The transverse-field Ising model on a ring of 5 linked triangles, at Γ = 1.5

With Pauli matrices on 15 sites, H = C − Γ Σ Xᵢ and C = Σ J ZᵢZⱼ over 20 bonds:
J = 1 on 1–3, 4–6, 7–9, 10–12, 13–15
J = −1 on 1–2, 1–15, 2–3, 3–4, 4–5, 5–6, 6–7, 7–8, 8–9, 9–10, 10–11, 11–12, 12–13, 13–14, 14–15
Bound the lowest energy E₀.

Bounds are rounded outwards (lower ones down, upper ones up), and the values g(b) are rounded down before they are summed. Errors come from the printed bounds.

C is least, −10, in 242 configurations, such as {3,4,9,10} down, which frustrates 2–3, 4–5, 8–9, 10–11, 13–15. So −10 − 15×1.5 = −32.5 ≤ E₀ ≤ −22.5, the energy with every X = 1. Give each site half of its bonds' energy, of size at most ½Σ|J|. Xᵢ anticommutes with that, so E₀ ≥ −5×√(1.5² + 1²) − 10×√(1.5² + 1.5²) ≥ −30.228. That ignores frustration. Sharing out only 0.65C, and bounding the rest by C's minimum, E₀ ≥ −0.35×10 − 5×√(1.5² + 0.65²) − 10×√(1.5² + 0.975²) ≥ −29.565.

No off-diagonal element is positive, so E₀ ≥ min Hψ/ψ over configurations, for any ψ > 0 (Barta). Take ψ = r^(C/2) with r = 0.762. If flipping site i raises C by 2bᵢ, then Hψ/ψ = Σ g(bᵢ) with g(b) = −b/2 − 1.5×0.762ᵇ, which is at least −2.164 at b = 3, −1.871 at 2, −1.643 at 1, −1.5 at 0, −1.469 at −1, −1.584 at −2, −1.891 at −3. The worst configuration at each value of C:
C | configurations | down spins of the worst | Hψ/ψ
−10 | 242 | {3,4,9,10} | 4g(3) + g(2) + 6g(1) + 4g(0) ≥ −26.385
−8 | 1220 | {3,4,9,10,11,13} | 5g(3) + 3g(1) + 5g(0) + 2g(−1) ≥ −26.187
−6 | 2830 | {2,6,7,12,13} | 4g(3) + 4g(1) + 4g(0) + 2g(−1) + g(−2) ≥ −25.75
−4 | 4440 | {3,4,8,10} | 3g(3) + g(2) + 4g(1) + 3g(0) + 2g(−1) + g(−2) + g(−3) ≥ −25.848
−2 | 5570 | {3,4,9,11,13} | 4g(3) + 2g(1) + 4g(0) + 2g(−1) + g(−2) + 2g(−3) ≥ −26.246
0 | 5644 | {2,4,6,7,12,13} | 3g(3) + 3g(1) + 3g(0) + 2g(−1) + 2g(−2) + 2g(−3) ≥ −25.809
2 | 4750 | {3,4,6,8,10} | 2g(3) + g(2) + 3g(1) + 2g(0) + 2g(−1) + 2g(−2) + 3g(−3) ≥ −25.907
4 | 3600 | {3,4,5,7,9,11,13} | 3g(3) + g(1) + 3g(0) + 2g(−1) + 2g(−2) + 4g(−3) ≥ −26.305
6 | 2310 | {2,4,6,8,12,13} | 2g(3) + 2g(1) + 2g(0) + 2g(−1) + 3g(−2) + 4g(−3) ≥ −25.868
8 | 1180 | {2,4,6,8,10} | g(3) + g(2) + 2g(1) + g(0) + 2g(−1) + 3g(−2) + 5g(−3) ≥ −25.966
10 | 602 | {3,5,7,9,11,13} | 2g(3) + 2g(0) + 2g(−1) + 3g(−2) + 6g(−3) ≥ −26.364
12 | 280 | {2,4,6,8,10,12,13} | g(3) + g(1) + g(0) + 2g(−1) + 4g(−2) + 6g(−3) ≥ −25.927
14 | 70 | {1,3,5,7,9,11} | g(2) + g(1) + 2g(−1) + 4g(−2) + 7g(−3) ≥ −26.025
16 | 20 | {1,3,5,7,9,11,13} | g(1) + g(0) + g(−1) + 4g(−2) + 8g(−3) ≥ −26.076
18 | 10 | {1,3,5,7,9,11,14} | 2g(−1) + 5g(−2) + 8g(−3) ≥ −25.986
So Barta's bound is E₀ ≥ −26.385.

The eigenvector certifies −25.19325 ≤ E₀ ≤ −25.19324. It has mean X ≈ 0.90, and weight ≈ 0.093 on the 242 minima of C. Optimized Barta and Rayleigh bounds, with sizes counted after symmetry, and errors from that upper end relative to the 2.69324 that it gains below −22.5:
  log ψ ∝ C (1 parameter): −26.379 (44%) and −25.134 (2.2%)
  a weight per bond (3 parameters): −26.013 (30%) and −25.151 (1.6%)
  + ZᵢZⱼ at distance 2 (5 parameters, 0.1 s): −25.516 (12%) and −25.1899 (0.12%)
  + all ZᵢZⱼ (14 parameters, 0.2 s): −25.339 (5.4%) and −25.1924 (0.031%)
  + any function of each bᵢ (15 parameters, 0.2 s): −25.280 (3.2%) and −25.1930 (<0.01%)
Minimizing ⟨H⟩ subject only to ⟨O†O⟩ ≥ 0 needs no enumeration. It gives −25.387 (7.2%; 44 moments) with O spanned by 1 and single Paulis, −25.387 (7.2%; 91 moments) with bond ZZ too and −25.1966 (0.12%; 574 moments, 0.7 s) with all bond strings.

The two simple lower bounds at other fields, each retuned, with wC shared out among the sites and the rest bounded by C's minimum:
Γ | w | anticommutation ≥ | r | Barta ≥ | E₀ ≤
0.25 | 0.1 | −13.27 | 0.45 | −11.83 | −11.31
1 | 0.4 | −23.05 | 0.692 | −19.96 | −18.69
3 | 1 | −49.36 | 0.8596 | −47.32 | −46.48
10 | 1 | −151.37 | 0.9525 | −150.79 | −150.48